A correlation in the Ising antiferromagnet in a field on the Cairo pentagonal lattice with two types of bond

The infinite Cairo pentagonal lattice has sites A to F in each cell (x,y). With a bare letter meaning cell 0, the bonds of type 1 are the translates of A–B, A–E(0,−1), B–C(1,0), B–D, B–F(0,−1), C–E, D–E and E–F(−1,0); those of type 2 are the translates of A–C and D–F. Each site has a spin + or −, and δᵢⱼ is 1 for equal spins and 0 otherwise, while uᵢ is 1 for + and 0 for −. The Boltzmann weight has a factor (2/3)^δᵢⱼ for each bond of type 1, (3/4)^δᵢⱼ for each bond of type 2 and (4/3)^uᵢ for each site. Up to a shift of the energy's zero, that is H = −ΣJσᵢσⱼ − hΣσᵢ with βJ₁ = −0.203, βJ₂ = −0.144 and βh = 0.144. Bound ⟨δᵢⱼ⟩ on sites A and B, averaged over the lattice's symmetries, in any periodic Gibbs state.

Bounds are rounded outwards (lower ones down, upper ones up), and the gaps between them come from the printed numbers.

Averaging over lattice symmetries keeps a state Gibbs. In a Gibbs state any finite set of free sites has Boltzmann probabilities given its boundary (the Dobrushin–Lanford–Ruelle equations), but the boundary's distribution is unknown. So any quantity's average lies between its least and greatest conditional mean, and terms that average to zero by symmetry may be added to it first. The tables give these conditional means, with one boundary state for each distinct row of means, and in each ⟨X⟩ is the wanted average.

Let site 0 = A be free, with the boundary 1 = B, 2 = E(0,−1), 3 = C. Take X = (δ₀₁ + δ₀₂)/2, Y = u₀ and V = u₃. By symmetry ⟨Y⟩ = ⟨V⟩.
boundary | odds +:− | X | Y | V | X + (1/14)(Y − V)
+++ | 4:9 | 4/13 | 4/13 | 1 | 0.258
++− | 64:81 | 64/145 | 64/145 | 0 | 0.473
+−+ | 1:1 | 1/2 | 1/2 | 1 | 0.464
+−− | 16:9 | 1/2 | 16/25 | 0 | 0.546
−−+ | 9:4 | 4/13 | 9/13 | 1 | 0.286
−−− | 4:1 | 1/5 | 4/5 | 0 | 9/35
X + (1/14)(Y − V) is least at −−−, so ⟨X⟩ ≥ 9/35. X is greatest at +−+ and +−−, so ⟨X⟩ ≤ 1/2.

Let sites 0 = A and 1 = B be free, with the boundary 2 = E(0,−1), 3 = C, 4 = C(1,0), 5 = D, 6 = F(0,−1). Take X = δ₀₁, Y = (δ₀₂ + δ₁₄ + δ₁₅ + δ₁₆)/4, V = δ₁₃ and W = δ₂₆. By symmetry ⟨X⟩ = ⟨Y⟩ and ⟨V⟩ = ⟨W⟩.
boundary | odds ++:+−:−+:−− | X | Y | V | W | X − (4/19)(X − Y) + (3/38)(V − W) | X − (8/17)(X − Y)
+++++ | 64:243:144:243 | 307/694 | 0.3354 | 104/347 | 1 | 0.365 | 0.392
++++− | 16:27:36:27 | 43/106 | 201/424 | 26/53 | 0 | 0.459 | 0.438
+++−+ | 16:27:36:27 | 43/106 | 201/424 | 26/53 | 1 | 0.380 | 0.438
+++−− | 4:3:9:3 | 7/19 | 8/19 | 13/19 | 0 | 0.434 | 0.393
++−−+ | 4:3:9:3 | 7/19 | 8/19 | 13/19 | 1 | 128/361 | 0.393
++−−− | 12:4:27:4 | 16/47 | 10/47 | 39/47 | 0 | 0.379 | 0.280
+−+++ | 1024:3888:1296:2187 | 0.3825 | 0.3535 | 0.7236 | 1 | 0.355 | 0.369
+−++− | 256:432:324:243 | 0.3976 | 0.5026 | 135/251 | 0 | 0.462 | 0.447
+−+−+ | 256:432:324:243 | 0.3976 | 0.5026 | 135/251 | 1 | 0.383 | 0.447
+−+−− | 64:48:81:27 | 91/220 | 37/80 | 15/44 | 0 | 0.451 | 0.437
+−−−+ | 64:48:81:27 | 91/220 | 37/80 | 15/44 | 1 | 0.372 | 0.437
+−−−− | 192:64:243:36 | 228/535 | 139/535 | 20/107 | 0 | 0.406 | 0.348
−++++ | 64:243:64:108 | 172/479 | 139/479 | 128/479 | 0 | 0.366 | 0.327
−+++− | 16:27:16:12 | 28/71 | 131/284 | 32/71 | 1 | 0.365 | 0.426
−++−+ | 16:27:16:12 | 28/71 | 131/284 | 32/71 | 0 | 0.444 | 0.426
−++−− | 12:9:12:4 | 16/37 | 33/74 | 24/37 | 1 | 0.408 | 0.439
−+−−+ | 12:9:12:4 | 16/37 | 33/74 | 24/37 | 0 | 0.486 | 0.439
−+−−− | 27:9:27:4 | 31/67 | 35/134 | 54/67 | 1 | 0.405 | 0.368
−−+++ | 256:972:144:243 | 0.309 | 0.246 | 243/323 | 0 | 0.355 | 0.279
−−++− | 64:108:36:27 | 91/235 | 199/470 | 27/47 | 1 | 0.361 | 0.404
−−+−+ | 64:108:36:27 | 91/235 | 199/470 | 27/47 | 0 | 0.440 | 0.404
−−+−− | 16:12:9:3 | 19/40 | 67/160 | 3/8 | 1 | 0.414 | 61/136
−−−−+ | 16:12:9:3 | 19/40 | 67/160 | 3/8 | 0 | 0.493 | 61/136
−−−−− | 48:16:27:4 | 52/95 | 91/380 | 4/19 | 1 | 0.420 | 0.402
X − (4/19)(X − Y) + (3/38)(V − W) is least at ++−−+, so ⟨X⟩ ≥ 128/361. X − (8/17)(X − Y) is greatest at −−+−− and −−−−+, so ⟨X⟩ ≤ 61/136.

Using every such identity gives a linear program for the boundary states' probabilities. Each row below adds one set of free sites, which replaces any that it contains. Gaps are relative to |⟨δᵢⱼ⟩ − 1/2|, the distance from random states, which is 0.0949 at the last row's midpoint.
region added | unknowns | ⟨δᵢⱼ⟩ ≥ | ⟨δᵢⱼ⟩ ≤ | gap | time
each single site | 12 | 0.257 | 0.488 | 243% | 0.01 s
A, C | 13 | 0.333 | 0.488 | 163% | <0.01 s
A, B | 39 | 0.385 | 0.430 | 47% | 0.02 s
A, B, C(1,0) | 43 | 0.390 | 0.423 | 35% | 0.01 s
A, B, D | 107 | 0.399 | 0.411 | 13% | 0.04 s
F(−1,−1), B(−1,0), A, C | 100 | 0.4007 | 0.4096 | 9.4% | 0.04 s
F(−1,−1), E(0,−1), B(−1,0), A, C | 108 | 0.4015 | 0.4090 | 7.9% | 0.04 s
D(0,−1), F(0,−1), A, B, A(1,0), C(1,0) | 200 | 0.4023 | 0.4077 | 5.7% | 0.2 s
A, C, D, E, F, A(0,1), B(0,1) | 256 | 0.4044 | 0.4059 | 1.6% | 0.3 s
D(0,−1), F(0,−1), C(1,−1), E(1,−1), A, B, A(1,0), C(1,0) | 392 | 0.4045 | 0.4058 | 1.4% | 1 s

In row 8, the range is [0.3686, 0.4690] from one region and its own symmetries alone, [0.3830, 0.4281] with identities between single sites and [0.4023, 0.4078] with those between pairs. The largest shifts, in total variation, that each neighbour alone can cause in a site's distribution sum to as much as 4×60/301 ≈ 0.797, so Dobrushin's criterion proves the Gibbs state unique. With the weight (2/3)^(δᵢⱼ) changed to w^(δᵢⱼ), row 8 gives [0.2178, 0.2735] at w = 1/3, [0.3273, 0.3501] at w = 1/2, [0.4500, 0.4511] at w = 4/5 and [0.4735, 0.4738] at w = 7/8.